The Ising ferromagnet in a field on a three-dimensional net with coordination 4 and 6, from its Lee–Yang zeros

The infinite net has sites A, B and C in each cell (r₁,r₂,r₃). The bonds are A–B, A–B(0,−1,0), A–C(1,0,0), A–C(1,−1,−1), B–B(0,0,1), B–C, B–C(0,1,0), C–C(0,0,1) and their translates, where a bare letter means cell 0. Relative to all spins up, each bond of unlike spins has weight u = e^(−2βJ) = 3/5, and each down spin z = e^(−2βh) = 2/3. Bound p = lim (ln Z)/N per site.

Bounds are rounded outwards (lower ones down, upper ones up), and the table's gaps come from the printed numbers.

By Lee and Yang all zeros lie at z = e^(iθ), so p is the mean of g(x) = ½ ln(1/9 + (2/3)x) over x = 2 − 2cos θ in [0, 4], and g's derivatives alternate in sign. The cluster expansion p = Σ bₖzᵏ gives cₖ = ⟨cos kθ⟩ = −k bₖ, and then ⟨x⟩ = 2 − 2c₁, ⟨x²⟩ = 6 − 8c₁ + 2c₂, and so on.

A cell has one site of coordination 4 and two sites of coordination 6, eight bonds, no triangles and three four-rings. Expanding the density of down spins on Weitz's tree of self-avoiding walks gives, per cell of three sites:
3b₁ = u⁴ + 2u⁶, so c₁ ≈ −0.07430
3b₂ = (7/2)u⁸ − 5u¹², so c₂ ≈ −0.03194
3b₃ = 2u¹⁰ + (43/3)u¹² − 30u¹⁴ − 6u¹⁶ + (62/3)u¹⁸, so c₃ ≈ −0.02019
3b₄ = 33u¹⁴ − (33/4)u¹⁶ − 218u¹⁸ + 248u²⁰ + 49u²² − (209/2)u²⁴, so c₄ ≈ −0.01415
3b₅ = 28u¹⁶ + 229u¹⁸ − (4439/5)u²⁰ − 16u²² + 2444u²⁴ − 2043u²⁶ − 344u²⁸ + (2952/5)u³⁰, so c₅ ≈ −0.01084
3b₆ = 14u¹⁸ + 589u²⁰ − 588u²² − (42395/6)u²⁴ + 15402u²⁶ + 573u²⁸ − 24576u³⁰ + 16907u³² + 2324u³⁴ − (10739/3)u³⁶, so c₆ ≈ −0.008607
The next cₖ are about −0.00711, −0.00600.

For k = 0, 1, …, the moments mₖ = ⟨xᵏ⟩ begin 1, 33572/15625, then about 6.53056, 21.8863, 76.8284, 277.099. The means of (4 − x)xᵏ begin 28928/15625, then about 2.06387, 4.23597, 10.7167, 30.2146. These means, and the rules and series below, use the unrounded cₖ.

A Gauss, Radau or Lobatto rule replaces the spectrum by a few weighted nodes with the same moments up to order K, fixing none, one or both ends of x's range as nodes. The others are the roots of a polynomial that is orthogonal under the weight which vanishes at those ends. The rule integrates a Hermite interpolant of g, whose remainder has one sign, so rules with a node at 0 give lower bounds and the others upper bounds.
K = 1: Lobatto gives 0.46285 g(0) + 0.53715 g(4) ≈ −0.5085 + 0.2744, so p ≥ −0.235.
   Gauss gives g(2.149), so p ≤ 0.218.
K = 2: Radau gives 0.2931 g(0) + 0.7069 g(3.039) ≈ −0.322 + 0.268, so p ≥ −0.054.
   Radau gives 0.6417 g(1.115) + 0.3583 g(4) ≈ −0.0505 + 0.1830, so p ≤ 0.133.
K = 3: Lobatto gives 0.21146 g(0) + 0.5163 g(2.052) + 0.27222 g(4) ≈ −0.2323 + 0.1011 + 0.1391, so p ≥ 0.007.
   Gauss, from the roots of x² − 4.104x + 2.287, gives 0.4651 g(0.6650) + 0.5349 g(3.439) ≈ −0.137 + 0.235, so p ≤ 0.098.
K = 4: Radau, from the roots of x² − 5.060x + 5.192, gives 0.1640 g(0) + 0.4027 g(1.431) + 0.4333 g(3.629) ≈ −0.1802 + 0.0127 + 0.2011, so p ≥ 0.033.
   Radau, from the roots of x² − 3.0976x + 1.1651, gives 0.36144 g(0.4381) + 0.42071 g(2.660) + 0.21785 g(4) ≈ −0.1642 + 0.1333 + 0.1113, so p ≤ 0.081.

Gaps are relative to the last row's midpoint, p ≈ 0.0598.
K | p ≥ | p ≤ | gap/p
5 | 0.045 | 0.072 | 45%
6 | 0.052 | 0.067 | 25%
7 | 0.0553 | 0.0639 | 14%
8 | 0.0572 | 0.0623 | 8.5%
These rules and 8 exact moments took 3 s. Up to K = 2 the lower rules don't beat the trivial p ≥ 0. The cluster expansion begins with about 0.04954 + 0.007097 + 0.001994 + 0.0006986 ≈ 0.05933. Over a range of z, until the bounds grow wide, K = 8 gives:
z | p ≥ | p ≤
1/10 | 0.007597 | 0.007598
1/4 | 0.019695 | 0.019696
1/2 | 0.04210 | 0.04251
2/3 | 0.0572 | 0.0623
3/4 | 0.062 | 0.077

The magnetization is M = ⟨(5/9)/(1/9 + (2/3)x)⟩. That function's derivatives have the opposite signs, so the K = 8 rules swap sides and give 0.808 ≤ M ≤ 0.896. Using only |cₖ| ≤ 1 beyond order 8 would leave a gap of 0.015 in p, 2.9 times the one in the row K = 8.